Weighted clusters for the spin-1 Heisenberg model with single-ion anisotropy on the J₁–J₂ honeycomb lattice, J = (1, −0.6), Δ = 1, D = −0.5

Spins 1 sit on the infinite J₁–J₂ honeycomb lattice. Its 2D cell has two sites (A1, A2), and A2(−1,0) is A2 shifted by (−1,0) cells. Each cell's nine bonds form two symmetry classes:
class 1, J₁ = 1: A1–A2, A1–A2(−1,0), A1–A2(0,−1) (first neighbours, making a connected net)
class 2, J₂ = −0.6: A1–A1(1,0), A1–A1(0,1), A1–A1(1,−1), A2–A2(1,0), A2–A2(0,1), A2–A2(1,−1) (second neighbours, making separate nets)
H = Σ J (SˣᵢSˣⱼ + SʸᵢSʸⱼ + Δ SᶻᵢSᶻⱼ) + D Σ (Sᶻᵢ)² counts each bond once, with Δ = 1, D = −0.5 and ħ = 1. Bound the ground-state energy per site, e.

Bounds are rounded outwards (lower ones down, upper ones up). Gaps and percentages come from the printed numbers.

Let t₁, t₂ be the means of ⟨SˣSˣ + SʸSʸ⟩ over each class, z₁, z₂ those of ⟨SᶻSᶻ⟩ over each class and q that of ⟨(Sᶻ)²⟩ over the sites. Then e = 1.5 t₁ − 1.8 t₂ + 1.5 z₁ − 1.8 z₂ − 0.5 q. One bond splits by its total Sᶻ, with levels −2, 1, −1, −1, 1, 1 in class 1; −0.6, 1.2, 0.6, 0.6, −0.6, −0.6 in class 2. (Sᶻ)² is 0 or 1. Term by term, e ≥ −(3/2) × 2 − 3 × 0.6 − 0.5 = −5.3000.

Any state bounds e from above. These repeat a unit along the given cell vectors, perhaps with commuting or disjoint gates on top, so that interval arithmetic can evaluate them on the infinite lattice.
optimized unit | repeated by | e ≤
two unentangled spins | (1,0) (0,1) | −3.8 + 10⁻⁶
two 10-site clusters | (3,2) (2,−2) | −3.8940
two 10-site clusters joined by five 3-site gates | (3,2) (2,−2) | −3.9445

For Anderson's cluster bound, spread one cell's total couplings, 3 for t₁, −3.6 for t₂, 3 for z₁, −3.6 for z₂ and −1 for q, over the matching terms in a cluster, to make an operator W. Averaged over its symmetry copies, ⟨W⟩ = 2e in the ground state, so e ≥ λ/2 for its lowest eigenvalue λ. The weights can be tuned, and other terms added with weights that cancel over equivalent places, since neither changes that average. These are five of 30 clusters tried with tuned weights, each the best trade-off of bound and simplicity in its size range, except III, picked as a weaker contrast:
I, A1 with three of its nine neighbours: A1, A2, A2(−1,0), A2(0,−1)
II, a triangle with two of its 14 neighbours: A1, A2, A1(1,0), A1(0,1), A1(1,−1)
III, a class-2 triangle with three of its 15 neighbours: A1, A1(1,0), A1(1,−1), A2, A2(0,−1), A2(1,−1)
IV, A1 with three of its nine neighbours and three further sites: A1, A2, A2(−1,0), A2(0,−1), A2(1,−1), A2(−1,1), A2(−1,−1)
V, a class-2 triangle with six of its 15 neighbours: A1, A1(1,0), A1(1,−1), A2, A2(0,−1), A2(1,−1), A1(0,1), A1(0,−1), A1(2,−1)

The table has certified lower bounds on e, with the number of free weights in brackets. The gap is from a row's best bound to the best trial state's energy, relative to 3.6112, that state's depth below the infinite-temperature energy −1/3.
cluster | sites | bonds by class | equal weights | tuned weights | added pair terms | added three-site terms | gap | seconds
I | 4 | 3+3 | −4.2378 | −4.1726 (1) | none free | none free | 6.3% | 0.3
II | 5 | 3+5 | −4.2078 | −4.0933 (9) | −4.0924 (12) | −4.0921 (23) | 4.1% | 0.7
III | 6 | 6+6 | −4.2204 | none free | none free | none free | 7.6% | 0.3
IV | 7 | 3+9 | −4.1844 | −4.0547 (4) | −4.0527 (5) | −4.0524 (7) | 3.0% | 1
V | 9 | 9+12 | −4.0853 | −4.0105 (8) | −4.0093 (11) | not run | 1.8% | 11
On V, tuned weights close 53% of the gap from −4.0853 and added pair terms 0.85%. The 5 sites of II beat the 6 of III by 0.1283.

Number the sites of V from 1 to 9. Each row's terms share its weight evenly.
for | terms | equal weight | mean in a ground state of that W | tuned weight
t₁ | 1–4, 1–5, 2–4, 2–6, 3–5, 3–6 | 2 | −0.419 | 1.71
t₁ | 4–7, 5–8, 6–9 | 1 | −0.460 | 1.29
t₂ | 1–2, 1–3, 2–3 | −0.9 | 0.154 | 0.19
t₂ | 1–7, 1–8, 2–7, 2–9, 3–8, 3–9 | −1.8 | 0.139 | 0.48
t₂ | 4–5, 4–6, 5–6 | −0.9 | 0.225 | −4.27
z₁ | 1–4, 1–5, 2–4, 2–6, 3–5, 3–6 | 2 | −0.809 | 1.84
z₁ | 4–7, 5–8, 6–9 | 1 | −0.838 | 1.16
z₂ | 1–2, 1–3, 2–3 | −0.9 | 0.828 | 0.4
z₂ | 1–7, 1–8, 2–7, 2–9, 3–8, 3–9 | −1.8 | 0.849 | 0.87
z₂ | 4–5, 4–6, 5–6 | −0.9 | 0.722 | −4.87
q | 1, 2, 3 | −1/3 | 0.915 | −0.01
q | 4, 5, 6 | −1/3 | 0.866 | −1.01
q | 7, 8, 9 | −1/3 | 0.935 | 0.02
Equal weights let z₂ be 0.722 on 4–5 but 0.849 on the equivalent 1–7. Tuning gives these two terms the weights −1.6 and 0.15, and both means become 0.776 in a mixture of the tuned W's lowest states. For total Sᶻ = 0, 1, 2, 3, 4, W's lowest levels are −7.9809, −8.0019, −8.0221, −8.0204, −6.7996, and no other sector goes below the least of them. With these rounded weights, interval Cholesky factorization proves W ≥ −8.0221, so e ≥ −4.0111. The table's −4.0105 comes from a separate certificate, with the weights tuned to seven decimals.

That optimum still tells apart operators that the lattice makes equivalent. Added terms equalize the set below, the best of up to four tried, using two of the three further free weights.
added terms | mean beforehand | weight
(Sᶻ₁)²(Sᶻ₂)², (Sᶻ₁)²(Sᶻ₃)², (Sᶻ₂)²(Sᶻ₃)² | 0.800 | −0.041
(Sᶻ₁)²(Sᶻ₇)², (Sᶻ₂)²(Sᶻ₉)², (Sᶻ₃)²(Sᶻ₉)², (Sᶻ₂)²(Sᶻ₇)², (Sᶻ₁)²(Sᶻ₈)², (Sᶻ₃)²(Sᶻ₈)² | 0.797 | −0.471
(Sᶻ₄)²(Sᶻ₆)², (Sᶻ₄)²(Sᶻ₅)², (Sᶻ₅)²(Sᶻ₆)² | 0.803 | 0.512
The 13 earlier weights are now 1.735, 1.265, 0.2, 0.485, −4.285, 1.743, 1.257, 0.327, 0.993, −4.92, 0.452, −1.885, 0.433. With this rounding, W ≥ −8.0187, so e ≥ −4.0094, a gain of 0.0017. The table's −4.0093 comes from a separate certificate, with all eleven free weights tuned to seven decimals.

The best lower bound is the table's entry for V with added pair terms, whose certificate isn't printed. So −4.0093 ≤ e ≤ −3.9445, which is 0.1445 to 0.2093 below the unentangled state's −3.8.
uncertified mean | optimum of cluster V | best trial state | difference × coefficient in e
t₁ | −0.3910 | −0.1965 | 0.2918
t₂ | 0.2065 | 0.0236 | 0.3292
z₁ | −0.8055 | −0.9513 | −0.2187
z₂ | 0.7764 | 0.9416 | −0.2974
q | 0.8907 | 0.9712 | −0.0403
The last column adds up to 0.0646, which differs from cluster V's gap of 0.0648 owing to rounding.

Retuning cluster IV, without added terms, at other values of D gives these bounds, beside some of its uncertified means:
D | e ≥ | q
−1.1 | −4.6012 | 0.93
−0.9 | −4.4155 | 0.92
−0.7 | −4.2329 | 0.90
−0.3 | −3.8835 | 0.83
−0.1 | −3.7246 | 0.74
0.3 | −3.4875 | 0.49
Used as a trial state at another D, the original ground state has energy e + (q)(D + 0.5), which can't be below that row's bound. Since e ≤ −3.9445, D = 0.3 gives q ≥ (−3.4875 + 3.9445)/0.8 ≥ 0.571.